Closed-walk bounds for the Γ-matrix Kitaev model on a modulated diamond lattice, K = (1, 2)

Spins 3/2, each with five anticommuting Hermitian matrices Γ that square to 1, sit on an infinite diamond lattice with a periodic pattern of couplings. Its 3D cell has eight sites (A1 to A8), and A7(0,−1,0) is A7 shifted by (0,−1,0) cells. Each cell's 16 bonds form two symmetry classes:
class 1, K₁ = 1: A1–A3, A2–A4, A5–A8, A6–A7 (making dimers)
class 2, K₂ = 2: A1–A2, A1–A7(0,−1,0), A1–A8(−1,0,0), A2–A5, A2–A6(0,0,1), A3–A4(−1,0,0), A3–A5(−1,0,−1), A3–A6, A4–A7, A4–A8(0,1,0), A5–A7(0,−1,1), A6–A8(−1,1,−1) (making a connected net)
A site uses a different Γ for each of its bonds in H = Σ K ΓᵢΓⱼ. Bound the ground-state energy per site, e, without assuming a flux sector.

Bounds are rounded outwards (lower ones down, upper ones up). Gaps come from the printed bounds.

Kitaev's mapping turns H into free Majorana fermions with conserved bond signs uᵢⱼ = −uⱼᵢ = ±1. For the best signs, e = −⟨|ε|⟩/2, averaged over the eigenvalues ε of Mᵢⱼ = iKuᵢⱼ. Row sums show |ε| ≤ 7. The moments μₙ = ⟨εⁿ⟩ count closed walks, and odd loops cancel against their reverses. Let w₁, w₂, w₃ be the mean product of iu around these loops, from −1 (π flux) to 1:
w₁: A1–A2–A5–A8–A4(0,−1,0)–A7(0,−1,0), twelve hexagons a cell
w₂: A1–A2–A4–A7–A6–A3, four hexagons a cell
w₃: A1–A2–A4–A7–A6–A2(0,0,−1)–A5(0,0,−1)–A7(0,−1,0), 24 octagons a cell
With ΣK² = 13 at A1,
  μ₂ = 13
  μ₄ = 289
  μ₆ = 7549 + 576w₁ + 48w₂
  μ₈ = 213889 + 43776w₁ + 4032w₂ + 3072w₃
  μ₁₀ = 6370093 + 2329920w₁ + 231840w₂ + 299520w₃ + 119040v
where −1 ≤ v ≤ 1 averages the 192 further loops a cell that 10 steps can trace.

Cauchy–Schwarz gives e ≥ −√μ₂/2 ≥ −1.8028. An even polynomial that touches t = |ε| from above at 5/2 and 11/2 uses more:
  940775 + 242124t² − 5552t⁴ + 64t⁶ − 901120t = (2t − 5)²(2t − 11)²(311 + 64t + 4t²) ≥ 0.
Averaging gives 901120⟨|ε|⟩ ≤ 2966995 + 36864w₁ + 3072w₂, which is at most 3006931, at w₁ = 1 and w₂ = 1. So e ≥ −3006931/1802240 > −1.6685.

For a trial sector, take u = 1 along each bond as listed, but −1 on A1–A8(−1,0,0), A2–A5, A3–A4(−1,0,0) and A6–A8(−1,1,−1), repeated in every cell. Then w₁ = 1, w₂ = 1 and w₃ = 1, and this sector has μ₄ = 289 and μ₆ = 8173. Hölder's inequality gives e ≤ −√(μ₂³/μ₄)/2 ≤ −1.3785, and polynomials under |ε| of degree 8, 12 and 32 give −1.5325, −1.5816 and −1.6198. An uncertified band sum is −1.6248.

Any even polynomial above |ε| on [0, 7] bounds e from below once every loop is given its worst flux. A linear program picks one of each degree, and Sturm's theorem checks it. The last two columns describe the uncertified optimum, and like the gap they use the loop relations.
degree | loop types | e ≥ | with loop relations | relative gap to −1.6198 | touches at t | w₁, w₂, w₃
2 | 0 | −1.8028 | −1.8028 | 11% | 3.6 | –
4 | 0 | −1.7195 | −1.7195 | 6.2% | 3.1, 7.0 | –
6 | 2 | −1.6685 | −1.6685 | 3.0% | 2.5, 5.5 | 1, 1
8 | 3 | −1.6594 | −1.6535 | 2.1% | 2.2, 5.0, 7.0 | 1, 1, 1
10 | 15 | −1.6531 | −1.6427 | 1.4% | 1.9, 4.3, 6.3 | 1, 1, 1
12 | 53 | −1.6531 | −1.6382 | 1.1% | 1.7, 4.0, 5.9, 7.0 | 1, 1, 1
14 | 307 | −1.6531 | −1.6345 | 0.91% | 1.6, 3.6, 5.3, 6.6 | 1, 1, 1
Two loops of type 1 merge into one of type 3, whose sign is their product. That relation requires 2w₁ − w₃ ≤ 1. Without the relations, the optimum at degree 8 has w₁ = 1 and w₃ = −1, which makes the left side 3.

The best lower bound is the table's entry for degree 14 with loop relations, from a separate polynomial that isn't printed. So −1.6345 ≤ e ≤ −1.6198. At degree 14 with the loop relations, w₁ ≤ 0.18 would force e ≥ −1.6194, so over 59% of those hexagons have zero flux. The 0.0147 between the bounds is too wide for this energy argument to fix the sign of w₂ or w₃.